The mixture A₄B₃C₃ in a two-dimensional trap, with Gaussian forces

Four bosons A of mass 3, three bosons B of mass 2 and three bosons C of mass 3 move in ℝ², each with p²/2m + ½mx² (ħ = ω = 1). A pair at distance r has V = 0.2 exp(−r²) for AA, V = 0.8 exp(−r²) for AB, V = −0.4 exp(−r²) for AC, V = 0.2 exp(−r²) for BB, V = 0.2 exp(−r²) for BC and V = 0 for CC. E is the ground-state energy.

Bounds, including those on the pairs' levels, are rounded outwards (lower ones down, upper ones up). The gap and percentages come from the printed numbers.

The total mass is 12 + 6 + 9 = 27. Post's identity makes H − 1 a sum of pair terms ½wp² + ½kr² + V, with k = mm′/27 and w = (m + m′)²/(27mm′). Bazley's projection certifies their levels.
pair | number | k | w | √(wk) | first order | level ≥
AA | 6 | 1/3 | 4/27 | 0.2222 | 0.2222 + 0.1200 | 0.3361
AB | 12 | 2/9 | 25/162 | 0.1852 | 0.1852 + 0.4364 | 0.4847
AC | 12 | 1/3 | 4/27 | 0.2222 | 0.2222 − 0.2400 | −0.0370
BB | 3 | 4/27 | 4/27 | 0.1481 | 0.1481 + 0.1000 | 0.2377
BC | 9 | 2/9 | 25/162 | 0.1852 | 0.1852 + 0.1091 | 0.2862
CC | 3 | 1/3 | 4/27 | 0.2222 | 0.2222 + 0 | 0.2222
So E ≥ 1 + 6 × 0.3361 + 12 × 0.4847 − 12 × 0.0370 + 3 × 0.2377 + 9 × 0.2862 + 3 × 0.2222 = 12.3445.

The internal kinetic energy of A₄, B₃ and C₃ can be reshared, since any normalized mix of pᵢ − P/N, pⱼ − P′/N′ and two species' relative momentum is conjugate to r, with P and P′ their total momenta. A share s from N bosons of total mass M gives like pairs w = 4s/M, and n unlike pairs √w = Σ√(s(N − 1)²/Mn) + √((M + M′)²/27MM′n). A gives 0.25 (was 4/9) to AA, 0.11 (was 2/9) to AB and 0.64 (was 1/3) to AC; B gives 0.41 (was 4/9) to AB, 0.23 (was 2/9) to BB and 0.36 (was 1/3) to BC; C gives 0.66 (was 4/9) to AC, 0.09 (was 2/9) to BC and 0.25 (was 1/3) to CC (0.68 s to optimize).
pair | w, rounded down | √(wk) | first order | level ≥
AA | 0.25 × 1/3 ≥ 0.083333 | 0.1667 | 0.1667 + 0.1333 | 0.2928
AB | [√(0.11 × 1/16) + √(0.41 × 1/18) + √(1/72)]² ≥ 0.12368 | 0.1658 | 0.1658 + 0.4582 | 0.4713
AC | [√(0.64 × 1/16) + √(0.66 × 1/27) + √(49/3888)]² ≥ 0.21959 | 0.2705 | 0.2705 − 0.2208 | 0.0318
BB | 0.23 × 2/3 ≥ 0.15333 | 0.1507 | 0.1507 + 0.0991 | 0.2396
BC | [√(0.36 × 2/27) + √(0.09 × 4/81) + √(25/1458)]² ≥ 0.13025 | 0.1701 | 0.1701 + 0.1133 | 0.2748
CC | 0.25 × 4/9 ≥ 0.11111 | 0.1924 | 0.1924 + 0 | 0.1924
Now E ≥ 1 + 6 × 0.2928 + 12 × 0.4713 + 12 × 0.0318 + 3 × 0.2396 + 9 × 0.2748 + 3 × 0.1924 = 12.5632.

From above take exp(−½Σar²), with a = 0.3 for AA, 0.045 for AB, 0.49 for AC, 0.15 for BB, 0.16 for BC and 0.35 for CC. A pair has ⟨r²⟩ = R and ⟨exp(−r²)⟩ = (1 + R)^(−1), where R is its resistance in a network of conductances a. Modes within A have stiffness 4 × 0.3 + 3 × 0.045 + 3 × 0.49 = 2.805, within B have stiffness 4 × 0.045 + 3 × 0.15 + 3 × 0.16 = 1.11 and within C have stiffness 4 × 0.49 + 3 × 0.16 + 3 × 0.35 = 3.49. Energies are rounded up.
pair | R | (1/2)a(1/m + 1/m′) | (1/2)kR | ⟨V⟩ | all such pairs
AA | 2/2.805 ≈ 0.7130 | 0.1000 | 0.1189 | 0.1168 | 2.0142
AB | (3/4)/2.805 + (2/3)/1.11 + 1/1.6967 ≈ 1.4574 | 0.0188 | 0.1620 | 0.3256 | 6.0768
AC | (3/4)/2.805 + (2/3)/3.49 + 1/6.273 ≈ 0.6178 | 0.1634 | 0.1030 | −0.2472 | 0.2304
BB | 2/1.11 ≈ 1.802 | 0.0750 | 0.1335 | 0.0714 | 0.8397
BC | (2/3)/1.11 + (2/3)/3.49 + 1/1.9346 ≈ 1.3085 | 0.0667 | 0.1454 | 0.0867 | 2.6892
CC | 2/3.49 ≈ 0.5731 | 0.1167 | 0.0956 | 0 | 0.6369
With the centre of mass, E ≤ 13.4872.

So 12.5632 ≤ E ≤ 13.4872. The gap 0.9240 is 11% of the trial state's Σ|⟨V⟩| = 8.57, and resharing closed 19% of Post's. Gaussians of the unrounded widths overshoot the reshared levels by totals of 0.0080 for AA, 0.7048 for AB, 0.0206 for AC, 0.0236 for BB, 0.0636 for BC and 0.0004 for CC, leaving 0.1030 for the trial state's extra kinetic energy and rounding. Repulsion wins, as E is above the free 10.

Changing only AB gives:
V for AB | A's share to AB | Post | reshared | upper
−0.8 exp(−r²) | 0.496 | 2.496 | 3.211 | 3.423
0.4 exp(−r²) | 0.08 | 10.962 | 11.201 | 11.403
1.6 exp(−r²) | 0.18 | 13.743 | 13.939 | 16.887